The size of the ground state of the Morse potential, from energies alone

In the continuum in three dimensions, H = −∇² + V(r) (ħ = 1, mass ½), with V(r) = 300(12e^(−2r) − 2e^(−r)). Without its wavefunction, bound the ground state's kinetic energy ⟨T⟩, ⟨r²⟩, ⟨1/r⟩, the probability P of r < 2.5, and the polarizability α, defined by the second-order shift −½αF² under a potential Fz. Each gap is relative to the middle of its interval.

Bounds are rounded outwards (lower ones down, upper ones up), and the least transition energy Δ is rounded down. Gaps and other percentages come from the printed numbers.

Validated node counts give −20.250001 < E < −20.249999 for the ground state, and put the lowest p level above −19.95047. So every dipole transition costs at least Δ = 0.299529. The Thomas–Reiche–Kuhn sum Σ(Eₙ − E)|⟨n|z|0⟩|² = 1 then gives ⟨r²⟩ ≤ 3/Δ ≤ 10.016 and ⟨T⟩ ≥ 3Δ/4 ≥ 0.22464 (Bertlmann–Martin).

For any f, the ground-state energy E(δ) of H + δf is concave in δ, with slope ⟨f⟩ at 0. So ⟨f⟩ lies between (E(δ) − E)/δ and (E − E(−δ))/δ, which need only lower bounds on E(±δ) and the upper bound on E. A numerical wavefunction was used to choose the size of δ, but any δ gives valid bounds.

For f = T, which changes the mass:
δ | E(δ) above | lower | E(−δ) above | upper | gap
0.1 | −20.0310 | 2.18 | −20.4816 | 2.32 | 6.2%
0.02 | −20.205248 | 2.237 | −20.295253 | 2.263 | 1.2%
0.004 | −20.241010 | 2.2472 | −20.259011 | 2.2530 | 0.26%

For f = r², H − δf is unbounded below, which gives no upper bound:
δ | E(δ) above | lower
0.05 | −19.894891 | 7.102
0.01 | −20.178810 | 7.1189
0.002 | −20.235756 | 7.1215

For f = 1/r:
δ | E(δ) above | lower | E(−δ) above | upper | gap
0.5 | −20.057978 | 0.38404 | −20.442165 | 0.38434 | 0.078%
0.1 | −20.211585 | 0.384140 | −20.288422 | 0.384230 | 0.023%
0.02 | −20.242317 | 0.38410 | −20.257684 | 0.38425 | 0.039%

For P, f is 1 inside r = 2.5 and 0 outside:
δ | E(δ) above | lower | E(−δ) above | upper | gap
1 | −19.9165 | 0.333 | −20.6170 | 0.368 | 10%
0.2 | −20.180679 | 0.3466 | −20.320658 | 0.3533 | 1.9%
0.04 | −20.236030 | 0.3492 | −20.264025 | 0.3507 | 0.43%

From ⟨T⟩ ≤ 2.253, Heisenberg's inequality gives ⟨r²⟩ ≥ 2.25/⟨T⟩ ≥ 0.99866, and its Coulomb version gives ⟨1/r⟩ ≤ √⟨T⟩ ≤ 1.5010. The first is exact for a Gaussian and the second for an exponential. At the uncertified true values, ⟨T⟩ ≈ 2.2500, ⟨r²⟩ ≈ 7.1233 and ⟨1/r⟩ ≈ 0.38419, these two inequalities miss by 86% and 290%, while the sum rule misses ⟨r²⟩ by 41% and ⟨T⟩ by 90%.

Altogether 7.1215 ≤ ⟨r²⟩ ≤ 10.016. Since α = 2Σ|⟨n|z|0⟩|²/(Eₙ − E), Cauchy–Schwarz with the sum rule gives α ≥ ⟨r²⟩²/4.5 ≥ 11 (Kirkwood), and replacing each denominator by Δ gives α ≤ 2⟨r²⟩/(3Δ) ≤ 23.

The same steps for other parameters, each with its own small δ:
- V = 80(5e^(−2r) − 2e^(−r)) has Δ = 0.68872 and 0.5165 ≤ ⟨T⟩ ≤ 1.753, so 1.283 ≤ ⟨r²⟩ ≤ 4.356, which miss the uncertified 3.4517 by 63% and 26%. Concavity gives ⟨r²⟩ ≥ 3.450, so 2.64 ≤ α ≤ 4.22.
- V = 80(12e^(−2r) − 2e^(−r)) has Δ = 0.27476 and 0.2060 ≤ ⟨T⟩ ≤ 1.043, so 2.157 ≤ ⟨r²⟩ ≤ 10.92, which miss the uncertified 8.2519 by 74% and 32%. Concavity gives ⟨r²⟩ ≥ 8.247, so 15.1 ≤ α ≤ 26.5.
- V = 300(2e^(−2r) − 2e^(−r)) has Δ = 4.2768 and 3.207 ≤ ⟨T⟩ ≤ 5.928, so 0.3795 ≤ ⟨r²⟩ ≤ 0.7015, which miss the uncertified 0.61619 by 38% and 14%. Concavity gives ⟨r²⟩ ≥ 0.6159, so 0.0842 ≤ α ≤ 0.110.
- V = 300(5e^(−2r) − 2e^(−r)) has Δ = 0.73289 and 0.5496 ≤ ⟨T⟩ ≤ 3.627, so 0.6203 ≤ ⟨r²⟩ ≤ 4.094, which miss the uncertified 2.9992 by 79% and 37%. Concavity gives ⟨r²⟩ ≥ 2.998, so 1.99 ≤ α ≤ 3.73.